Temple's inequality for hard-core bosons on a square with a triangular roof

The bonds ⟨ij⟩ are 1–2, 1–4, 1–5, 2–3, 2–5, 3–4. N bosons, at most one to a site, have H = Σ [V nᵢnⱼ − t(bᵢ†bⱼ + bⱼ†bᵢ)]. Enclose the lowest eigenvalue E₀ for
  (a) N = 3; t = 3; V = 1
  (b) N = 3; t = 2 on 1–2, 3–4, 3 on 1–4, 2–3 and 1 elsewhere; V = 1 on 1–4, 2–3 and 6 elsewhere
  (c) N = 3; t = 2 on 1–2 and 1 elsewhere; V = 3 on 1–2 and −4 elsewhere

Bounds on energies and overlaps are rounded outwards (lower ones down, upper ones up). Percentages come from the rounded numbers as printed.

(a) No off-diagonal element is positive, so by Perron–Frobenius some ground state is nonnegative and has every symmetry. Up to the site permutation (1 2)(3 4), the amplitudes (with their weights) are ψ₁ on 11100 (2), ψ₂ on 11001 (1), ψ₃ on 10110 (2), ψ₄ on 10101 (2), ψ₅ on 10011 (2), ψ₆ on 00111 (1). The weight w counts the configurations that share an amplitude. H is symmetric for the squared norm Σ wψ², and ⟨H⟩ = Σ wψ(Hψ)/Σ wψ². On the amplitudes, H acts as
  (Hψ)₁ = −ψ₁ − 3ψ₃ − 3ψ₄ − 3ψ₅
  (Hψ)₂ = 3ψ₂ − 6ψ₄
  (Hψ)₃ = −3ψ₁ − ψ₃ − 3ψ₆
  (Hψ)₄ = −3ψ₁ − 3ψ₂ + ψ₄ − 6ψ₅ − 3ψ₆
  (Hψ)₅ = −3ψ₁ − 6ψ₄ + 2ψ₅
  (Hψ)₆ = −6ψ₃ − 6ψ₄ + ψ₆

Delete row and column 4. What is left maps (4, 1, 5, 2, 5) to (−25, 3, −32, −8, −25), so none of its levels is below the smallest entry-by-entry ratio of the second vector to the first (Barta). By interlacing, the second level of these equations is at least β = −32/5. Then ⟨(H − E₀)(H − β)⟩ ≥ 0 gives E₀ ≥ ⟨H⟩ − σ²/(β − ⟨H⟩), for a state of variance σ² with ⟨H⟩ < β (Temple), while E₀ ≤ ⟨H⟩.

ψ = (3, 2, 2, 4, 3, 4) has Hψ = (−30, −18, −23, −41, −27, −32), and
  ⟨ψ|ψ⟩ = 18 + 4 + 8 + 32 + 18 + 16 = 96
  ⟨ψ|Hψ⟩ = −180 − 36 − 92 − 328 − 162 − 128 = −926
  ⟨Hψ|Hψ⟩ = 1800 + 324 + 1058 + 3362 + 1458 + 1024 = 9026
So ⟨H⟩ = −926/96 = −463/48 ≤ −9.6458 and σ² = 9026/96 − (926/96)² ≈ 0.9787. In terms of the three sums, Temple's bound is (β⟨ψ|Hψ⟩ − ⟨Hψ|Hψ⟩)/(β⟨ψ|ψ⟩ − ⟨ψ|Hψ⟩), so E₀ ≥ [−(32/5)·(−926) − 9026]/[−(32/5)·96 + 926] = −189/19 ≥ −9.9474.

ψ = (11, 7, 8, 14, 10, 12) has Hψ = (−107, −63, −77, −136, −97, −120), and
  ⟨ψ|ψ⟩ = 242 + 49 + 128 + 392 + 200 + 144 = 1155
  ⟨ψ|Hψ⟩ = −2354 − 441 − 1232 − 3808 − 1940 − 1440 = −11215
  ⟨Hψ|Hψ⟩ = 22898 + 3969 + 11858 + 36992 + 18818 + 14400 = 108935
So ⟨H⟩ = −11215/1155 = −2243/231 ≤ −9.7099 and σ² = 108935/1155 − (11215/1155)² ≈ 0.0328. Then E₀ ≥ [−(32/5)·(−11215) − 108935]/[−(32/5)·1155 + 11215] ≥ −9.7199. This state's squared overlap with the ground state is at least (β − ⟨H⟩)/(β − E₀) (Eckart), and so by the lower bound at least 0.996.

Hence −9.7199 ≤ E₀ ≤ −9.7099, a gap of 0.093% of the trial energy's depth below the best unsymmetrized configuration (at 1). Numerically (uncertified) E₀ ≈ −9.71265, so the lower bound has 73% of the slack.

(b) Now
  (Hψ)₁ = 5ψ₁ − 3ψ₃ − ψ₄ − ψ₅
  (Hψ)₂ = 18ψ₂ − 6ψ₄
  (Hψ)₃ = −3ψ₁ + 5ψ₃ − ψ₆
  (Hψ)₄ = −ψ₁ − 3ψ₂ + 6ψ₄ − 4ψ₅ − 3ψ₆
  (Hψ)₅ = −ψ₁ − 4ψ₄ + 7ψ₅
  (Hψ)₆ = −2ψ₃ − 6ψ₄ + 6ψ₆

Delete row and column 4. What is left maps (2, 1, 2, 1, 1) to (3, 18, 3, 5, 2), so β = 3/2.

ψ = (2, 1, 2, 4, 2, 4) has Hψ = (−2, −6, 0, −1, −4, −4), and
  ⟨ψ|ψ⟩ = 8 + 1 + 8 + 32 + 8 + 16 = 73
  ⟨ψ|Hψ⟩ = −8 − 6 − 8 − 16 − 16 = −54
  ⟨Hψ|Hψ⟩ = 8 + 36 + 2 + 32 + 16 = 94
So ⟨H⟩ = −54/73 ≤ −0.7397 and σ² = 94/73 − (54/73)² ≈ 0.7405. Then E₀ ≥ [(3/2)·(−54) − 94]/[(3/2)·73 + 54] = −350/327 ≥ −1.0704.

ψ = (8, 5, 7, 16, 9, 16) has Hψ = (−6, −6, −5, −11, −9, −14), and
  ⟨ψ|ψ⟩ = 128 + 25 + 98 + 512 + 162 + 256 = 1181
  ⟨ψ|Hψ⟩ = −96 − 30 − 70 − 352 − 162 − 224 = −934
  ⟨Hψ|Hψ⟩ = 72 + 36 + 50 + 242 + 162 + 196 = 758
So ⟨H⟩ = −934/1181 ≤ −0.7908 and σ² = 758/1181 − (934/1181)² ≈ 0.0164. Then E₀ ≥ [(3/2)·(−934) − 758]/[(3/2)·1181 + 934] = −4318/5411 ≥ −0.7981. This state's squared overlap with the ground state is at least 0.996.

Hence −0.7981 ≤ E₀ ≤ −0.7908, a gap of 0.11% of the trial energy's depth below the best unsymmetrized configuration (at 6). Numerically E₀ ≈ −0.79210, so the lower bound has 82% of the slack.

(c) Now
  (Hψ)₁ = −2ψ₁ − ψ₃ − ψ₄ − ψ₅
  (Hψ)₂ = −5ψ₂ − 2ψ₄
  (Hψ)₃ = −ψ₁ − 10ψ₃ − ψ₆
  (Hψ)₄ = −ψ₁ − ψ₂ − 4ψ₄ − 3ψ₅ − ψ₆
  (Hψ)₅ = −ψ₁ − 3ψ₄ − 8ψ₅
  (Hψ)₆ = −2ψ₃ − 2ψ₄ − 4ψ₆

Delete row and column 6. What is left maps (1, 1, 3, 2, 3) to (−10, −9, −31, −19, −31), so β = −31/3.

ψ = (1, 0, 4, 1, 2, 2) has Hψ = (−9, −2, −43, −13, −20, −18), and
  ⟨ψ|ψ⟩ = 2 + 32 + 2 + 8 + 4 = 48
  ⟨ψ|Hψ⟩ = −18 − 344 − 26 − 80 − 36 = −504
  ⟨Hψ|Hψ⟩ = 162 + 4 + 3698 + 338 + 800 + 324 = 5326
So ⟨H⟩ = −504/48 = −21/2 = −10.5 and σ² = 5326/48 − (504/48)² ≈ 0.7083. Then E₀ ≥ [−(31/3)·(−504) − 5326]/[−(31/3)·48 + 504] = −59/4 = −14.75.

ψ = (2, 1, 10, 3, 4, 4) has Hψ = (−21, −11, −106, −31, −43, −42), and
  ⟨ψ|ψ⟩ = 8 + 1 + 200 + 18 + 32 + 16 = 275
  ⟨ψ|Hψ⟩ = −84 − 11 − 2120 − 186 − 344 − 168 = −2913
  ⟨Hψ|Hψ⟩ = 882 + 121 + 22472 + 1922 + 3698 + 1764 = 30859
So ⟨H⟩ = −2913/275 ≤ −10.5927 and σ² = 30859/275 − (2913/275)² ≈ 0.0087. Then E₀ ≥ [−(31/3)·(−2913) − 30859]/[−(31/3)·275 + 2913] = −1137/107 ≥ −10.6262. This state's squared overlap with the ground state is at least 0.885.

Hence −10.6262 ≤ E₀ ≤ −10.5927, a gap of 1.3% of the trial energy's depth below the best unsymmetrized configuration (at −8). Numerically E₀ ≈ −10.5940, so the lower bound has 96% of the slack.